Weighted Anderson clusters for the spin-(3/2, 1) Heisenberg two-leg ladder

Each cell n ∈ ℤ has spins aₙ and bₙ of lengths 3/2 and 1 (ħ = 1), and

H = Σₙ [aₙ·aₙ₊₁ + bₙ·bₙ₊₁ + 0.75 aₙ·bₙ].

Bound the ground-state energy per cell, e, by sharing each coupling among its copies in a finite cluster, equally and then optimally.

Gaps and percentage ranges come from the printed, rounded bounds, and the ranges are rounded outwards (lower ends down, upper ends up).

If the translates of K add up to H, then e is at least K's lowest level. All bounds are verified and rounded outwards. On the consecutive sites a₁, b₁, a₂, b₂ (written a₁…b₂), equal shares give

K = a₁·a₂ + b₁·b₂ + (3/8) (a₁·b₁ + a₂·b₂).

For total spin 0, with a₁ + b₁ of length ½, 3/2 or 5/2, the matrix is [[−103/24, −5√2/3, 0], [−5√2/3, −91/30, −3√6/5], [0, −3√6/5, −137/40]]. The lowest sectors of K begin at −6.398 for total spin 0 (3 multiplets), −5.643 for 1 (7), −4.191 for 2 (8) and −2.031 for 3 (6). So e ≥ −6.398.

On a₁…b₃, equal shares give

K = (1/2) (a₁·a₂ + a₂·a₃ + b₁·b₂ + b₂·b₃) + (1/4) (a₁·b₁ + a₂·b₂ + a₃·b₃).

The lowest sectors of K begin at −5.655 for total spin ½ (39 multiplets), −5.280 for 3/2 (63), −4.633 for 5/2 (66) and −3.636 for 7/2 (52). So e ≥ −5.655.

The lowest multiplet has ⟨a₁·b₁⟩ = −1.92, ⟨a₂·b₂⟩ = −1.45 and ⟨a₃·b₃⟩ = −1.92. To first order, moving part of a positive coupling to a copy with a higher mean raises the level. Optimizing and rounding gives

K = 0.5 a₁·a₂ + 0.5 a₂·a₃ + 0.5 b₁·b₂ + 0.5 b₂·b₃ + 0.75 a₂·b₂.

The lowest sectors of K begin at −5.5211 for total spin ½, −5.390 for 3/2, −5.139 for 5/2 and −4.652 for 7/2. So e ≥ −5.522. This cluster's −5.521 in the table below uses the shares before rounding.

Matrix-product states of bond dimension χ give e ≤ −4.865 (χ = 2), −5.131 (χ = 4), −5.198 (χ = 8), −5.222 (χ = 16), −5.229 (χ = 32) and −5.230 (χ = 48). For 7 of the 10 clusters tried, picked by their results, the table has the lower bound with equal shares, that level's total spin, and the bound with optimized shares. A gap is the distance to −5.230 as a fraction of |e| ≈ 5.230.

cluster | spins | states | equal shares | total spin | gap | optimized | gap | time
a₁…b₂ | 4 | 144 | −6.398 | 0 | 22% | −6.398 | 22% | 0.02 s
a₁…a₃ | 5 | 576 | −5.741 | 3/2 | 9.8% | −5.724 | 9.4% | 0.06 s
a₁…b₃ | 6 | 1728 | −5.655 | ½ | 8.1% | −5.521 | 5.6% | 0.1 s
b₁…a₄ | 6 | 1728 | −5.482 | 5/2 | 4.8% | −5.479 | 4.8% | 0.1 s
a₁…a₄ | 7 | 6912 | −5.539 | 1 | 5.9% | −5.446 | 4.1% | 0.2 s
a₁…b₄ | 8 | 20736 | −5.572 | 0 | 6.5% | −5.420 | 3.6% | 3 s
b₁…a₅ | 8 | 20736 | −5.516 | 0 | 5.5% | −5.443 | 4.1% | 2 s

So −5.420 ≤ e ≤ −5.230. The lower bound comes from the row a₁…b₄, whose shares are listed below. On a₁…b₃ optimizing gains 0.134. With the rest kept equal, reweighting aₙ·aₙ₊₁ and bₙ·bₙ₊₁ alone recovers under 0.1% of the unrounded gain; aₙ·bₙ alone, over 99.9%.

On a₁…b₄, the rounded shares below, listed from left to right, prove e ≥ −5.420. At the optimum, some state of the lowest level gives all copies of a term one mean. The means are uncertified.

term | copies' means at equal shares | new shares | common mean at the optimum | trial state
aₙ·aₙ₊₁ | −3.03, −2.59, −3.03 | 0.25, 0.5, 0.25 | −2.812 | −2.680
bₙ·bₙ₊₁ | −1.43, −1.25, −1.43 | 0.25, 0.5, 0.25 | −1.308 | −1.249
aₙ·bₙ | −1.94, −1.57, −1.57, −1.94 | −0.01, 0.39, 0.38, −0.01 | −1.732 | −1.736

The classical energy is −4.375, so fluctuations deepen it by 19.5 to 23.9%. Linear spin-wave theory gives −5.1921, above [−5.420, −5.230].

With coupling J on aₙ·bₙ, the cluster a₁…b₃ has these rounded best shares. The upper bounds use χ ≤ 16.

J | equal-share bound | shares of aₙ·aₙ₊₁ | bₙ·bₙ₊₁ | aₙ·bₙ | e ≥ | e ≤
0.375 | −5.030 | 0.5, 0.5 | 0.5, 0.5 | −0.1, 0.575, −0.1 | −4.889 | −4.616
1.125 | −6.346 | 0.5, 0.5 | 0.5, 0.5 | 0, 1.125, 0 | −6.221 | −5.907
1.5 | −7.084 | 0.5, 0.5 | 0.5, 0.5 | 0.1, 1.3, 0.1 | −6.958 | −6.644
2.25 | −8.655 | 0.5, 0.5 | 0.5, 0.5 | 0.25, 1.75, 0.25 | −8.533 | −8.222